Bounds from concavity in the infinite-U Hubbard model on the three-leg ladder at n = 8/9

Spin-½ electrons move on an infinite one-dimensional lattice with sites A, B and C in each cell, and the operators c are projected so that no site is doubly occupied. Each cell's bonds, with the far end's cell offset in brackets, are of three types:
  α (legs): A–A(1), C–C(1), with t = 1
  β (legs): B–B(1), with t = 1
  γ (rungs): A–B, B–C, with t = 0.5
Coordination numbers are 3 for A and C, and 4 for B.

  H = −Σ_bonds t T_ij,

with T_ij = Σ_σ (c†_iσ c_jσ + h.c.) and n_i = n_i↑ + n_i↓. There are n = 8/9 electrons per site, or 8/3 per cell, and e is the ground-state energy per site. Let x = 0.5 be the hopping on the γ bonds. What do energy bounds at other values of x prove about w = ⟨∂H/∂x⟩ per site, in any ground state at x = 0.5?

Bounds on e and w are rounded outwards (lower ones down, upper ones up), and a tiny safety margin can shift even round values. Gaps come from the printed numbers.

Here w = −(2/3)⟨T_ij on γ bonds⟩, averaged over equivalent terms. The ground state at x = 0.5 is a trial state at any other x, so e(x) ≤ e(0.5) + (x − 0.5)w. A lower bound at a larger x therefore limits w from below, and one at a smaller x from above.

Lower bounds come from Anderson's argument. In a symmetry-averaged state equivalent terms have equal means, so one cell of H − μ Σ n_i has the same mean as any cluster operator h with the same total coefficient for each type of term. That mean is at least the lowest level of h over all particle numbers. The equivalent sites are A ~ C. The coefficients are optimized on the sites A0 B0 A1 B1 A2, and then on A0 B0 A1 B1 A2 B2 A3 B3 A4 B4, there with T_ij and S_i·S_j allowed on further pairs (S_i the spin at i), in 13 s a point. Sites are named by position, so B1 is site B of cell 1. Upper bounds are from matrix-product states of bond dimension up to 56. The gap between the two is given relative to the energy that the upper bound gains over uncorrelated sites, filled at random. These have energy 0.

At x = 0.5, with sites numbered from 1 as listed, the coefficients on five sites, at μ = 2.71, round to
  h = −0.57 T_13 − 1.43 T_35 − T_24 − 0.83 T_12 − 0.17 T_34 − 1.75 n_1 − 2.24 n_3 − 1.43 n_5 − 1.59 n_2 − 1.12 n_4.
With 0, 1, 2, … electrons the lowest levels are about 0.00, −3.52, −6.26, −7.74, −8.128, −8.130. The proved minimum gives e ≥ [−8.1301 + 2.71 × 8/3]/3 ≥ −0.3012. A separate certificate, not shown, has less rounded coefficients, and its own minimum over all particle numbers gives −0.3008.

At x = 1, the coefficients on five sites, at μ = 3.41, round to
  h = −0.3 T_13 − 1.7 T_35 − T_24 − 1.4 T_12 − 0.6 T_34 − 2.28 n_1 − 2.84 n_3 − 1.7 n_5 − 1.99 n_2 − 1.42 n_4.
The levels are about 0.00, −4.30, −7.95, −9.66, −10.232, −10.230. The proved minimum gives e ≥ [−10.2325 + 3.41 × 8/3]/3 ≥ −0.3798. A separate certificate with less rounded coefficients gives −0.3794.

The table's other lower bounds, including all those on 10 sites, come from separate certificates that are not shown. Unless stated otherwise, what follows uses the better lower bound in each row.
x | lower bound, 5 sites | lower bound, 10 sites | upper bound | gap
0 | −0.2223 | −0.2223 | – | –
0.125 | −0.2419 | −0.2381 | – | –
0.25 | −0.2616 | −0.2544 | −0.2337 | 8.9%
0.375 | −0.2812 | −0.2720 | – | –
0.5 | −0.3008 | −0.2907 | −0.2625 | 11%
0.75 | −0.3402 | −0.3292 | – | –
1 | −0.3794 | −0.3681 | −0.3409 | 8.0%
1.5 | −0.4580 | −0.4463 | – | –
2 | −0.5366 | −0.5246 | – | –

The chords from x = 0.5 are:
  to 0: w ≤ (−0.2625 + 0.2223)/0.5 ≤ −0.080
  to 0.125: w ≤ (−0.2625 + 0.2381)/0.375 ≤ −0.065
  to 0.25: w ≤ (−0.2625 + 0.2544)/0.25 ≤ −0.032
  to 0.375: w ≤ (−0.2625 + 0.2720)/0.125 ≤ 0.076
  to 0.75: w ≥ (−0.3292 + 0.2625)/0.25 ≥ −0.267
  to 1: w ≥ (−0.3681 + 0.2625)/0.5 ≥ −0.212
  to 1.5: w ≥ (−0.4463 + 0.2625) ≥ −0.184
  to 2: w ≥ (−0.5246 + 0.2625)/1.5 ≥ −0.175
So −0.175 ≤ w ≤ −0.080, from x = 2 and 0. The trial state has −0.141 (uncertified). With five sites the range is −0.183 to −0.080. The short chord to 0.75 is not the best, and over so small a step the gap 0.0282 amounts to 0.11 in w.

At x = 0.25 the best chords go to 2 and 0: w ≥ (−0.5246 + 0.2337)/1.75 ≥ −0.167 and w ≤ (−0.2337 + 0.2223)/0.25 ≤ −0.045, against −0.105 in the trial state.
At x = 1 the best chords go to 2 and 0: w ≥ (−0.5246 + 0.3409) ≥ −0.184 and w ≤ (−0.3409 + 0.2223) ≤ −0.118, against −0.157 in the trial state.
These two ranges overlap, so they do not prove that w changes at all. Concavity also fills in the table: e(0.625) is at least the average of −0.2907 and −0.3292, so at least −0.3100, and at most −0.2625 + 0.125 × (−0.080) ≤ −0.2725.